Two qubits with antisymmetric exchange, and one mode with transverse coupling

With Pauli matrices X, Y, Z and an untruncated oscillator a, in units of a's quantum,
H = 0.25(Z₁ + Z₂) + 0.5(X₁Z₂ − Z₁X₂) + a†a + 0.4X₂(a + a†).
Bound the ground energy E from below, by sums of squares and by constraints on the ground state's moments.

Bounds are rounded outwards (lower ones down, upper ones up). Gaps and percentages come from the printed numbers, unless stated otherwise.

H is real. A Ritz state with up to 6 quanta gives E ≤ −1.20763391, which is S ≈ 0.0896 below the uncoupled level at −1.118. Dropping the square A†A with A = 0.4X₂ + a leaves −0.16 + 0.25(Z₁ + Z₂) + 0.5(X₁Z₂ − Z₁X₂), so E ≥ −1.2781, a gap of 0.79 S.

Any other squares A†A may be dropped too, if what remains acts on the qubits alone. Letting A combine a, a† and qubit operators of the same symmetry gives −1.2105, closing 96% of that gap. Further terms in A, the best pair first, with the runners-up in brackets:
X₁Z₂a and X₁Z₂a†: −1.20826, 99% closed (in their place, the pair with Y₁Y₂a would reach about −1.20834 and that with Z₁X₂a −1.20885).
Z₁a and Z₁a†: −1.207707, 99.9% closed (in their place, the pair with iY₁Z₂a would reach about −1.207707 and that with X₂a −1.207708).

Pruned and rounded, such a certificate is H = R + Σ Qᵢⱼvᵢ†vⱼ, with Q positive semidefinite and given by its lower triangle:
v = (X₂, iY₂, iX₁Y₂, Y₁Y₂, Z₁Z₂, a, a†),
Q = [0.347; −0.092, 0.03; −0.262, 0.083, 0.238; −0.105, 0.039, 0.112, 0.06; 0.065, −0.024, −0.069, −0.036, 0.024; 0.319, −0.028, −0.079, 0.039, −0.024, 0.972; 0.081, −0.028, −0.079, −0.039, 0.024, 0, 0.028].
Expanding reproduces H's terms with oscillators, here up to adjoints:
X₂a: 0.319 + 0.081 = 0.4
a†a: 0.972 + 0.028 = 1
iY₂a: 0.028 − 0.028 = 0
iX₁Y₂a: 0.079 − 0.079 = 0
Y₁Y₂a: 0.039 − 0.039 = 0
Z₁Z₂a: −0.024 + 0.024 = 0
What remains is R = −0.727 − 0.166X₁ + 0.026Z₁ + 0.066Z₂ − 0.072X₁X₂ − 0.024X₁Z₂ − 0.452Z₁X₂, whose lowest eigenvalue gives E ≥ −1.22. This short version closes 82% of the first gap.

Allowing every A that is linear in the oscillator is the same as minimizing ⟨H⟩ over moments of degree 2 with all ⟨A†A⟩ ≥ 0, and gives −1.207666. An eigenstate also has ⟨[H, O]⟩ = 0, which that optimum violates. Of the most violated cases, these four gain most, with shares from unrounded bounds:
[H, iY₁X₂a²] = −0.8iY₁a − X₁a² + 0.5(X₁X₂a² − Y₁Y₂a²) − 2iY₁X₂a² has the mean −0.014. Imposed alone, it closes 63% of what is left.
[H, X₁a²] = −0.8X₁X₂a − 2X₁a² + 0.5iY₁a² − iY₁X₂a² has the mean −0.014. Imposed alone, it closes 62% of what is left.
[H, X₁X₂a²] = −0.8X₁a − i(Y₁a² − Y₂a²) − 2X₁X₂a² + 0.5i(X₁Y₂a² + Y₁X₂a²) has the mean 0.0067. Imposed alone, it closes 30% of what is left.
[H, Z₁X₂a²] = −0.8Z₁a − 2Z₁X₂a² + 0.5iZ₁Y₂a² has the mean 0.0060. Imposed alone, it closes 30% of what is left.
A ground state has ⟨O†[H, O]⟩ ≥ 0 as well, since O cannot lower its energy. One case limits the fourth moment:
O = a²: ⟨0.8X₂a†²a + 2a†²a²⟩ ≤ 0.

In the table O runs over the products whose commutator fits the degree, and ⟨Oᵢ†[H, Oⱼ]⟩ is a positive matrix.
constraints | moments | lower bound | gap/S | time
degree 2: squares | 51 | −1.207666 | 3.6e-4 | 10 ms
and [H, O] | 51 | −1.20763392* | 1.1e-7 | 10 ms
and O†[H, O] | 51 | −1.20763392* | 1.1e-7 | 30 ms
degree 4: squares alone | 125 | −1.207666 | 3.6e-4 | 60 ms
and O†[H, O] for O = a² | 125 | −1.20763397 | 6.7e-7 | 30 ms
and [H, O] | 125 | −1.20763392* | 1.1e-7 | 40 ms
and O†[H, O] | 125 | −1.20763392* | 1.1e-7 | 0.1 s
*Proved, but the solver was too inaccurate to tell whether these constraints give more.
Squares of degree 4 alone gain nothing, as their quartic terms cannot cancel. The solver's residuals are bounded with the ground state's ‖aᵏψ‖ ≤ 0.4ᵏ, which follows from taking those powers for O. Maximizing ⟨H⟩ under the last row's constraints gives E ≤ −1.2076339 with no trial state.

With ⟨H⟩ held below the Ritz bound, the sixth row encloses these moments of the equal mixture of ground states:
moment | first row's optimum (uncertified) | proved
⟨Z₁⟩ | −0.524 | [−0.5243, −0.5242]
⟨Z₂⟩ | −0.393 | [−0.3937, −0.3936]
⟨X₁Z₂⟩ | −0.797 | [−0.7973, −0.7972]
⟨Z₁X₂⟩ | 0.912 | [0.9121, 0.9122]
⟨X₂a⟩ | −0.237 | [−0.2364, −0.2363]
⟨a²⟩ | 0.095 | [0.0945, 0.0946]
⟨a†a⟩ | 0.066 | [0.0656, 0.0657]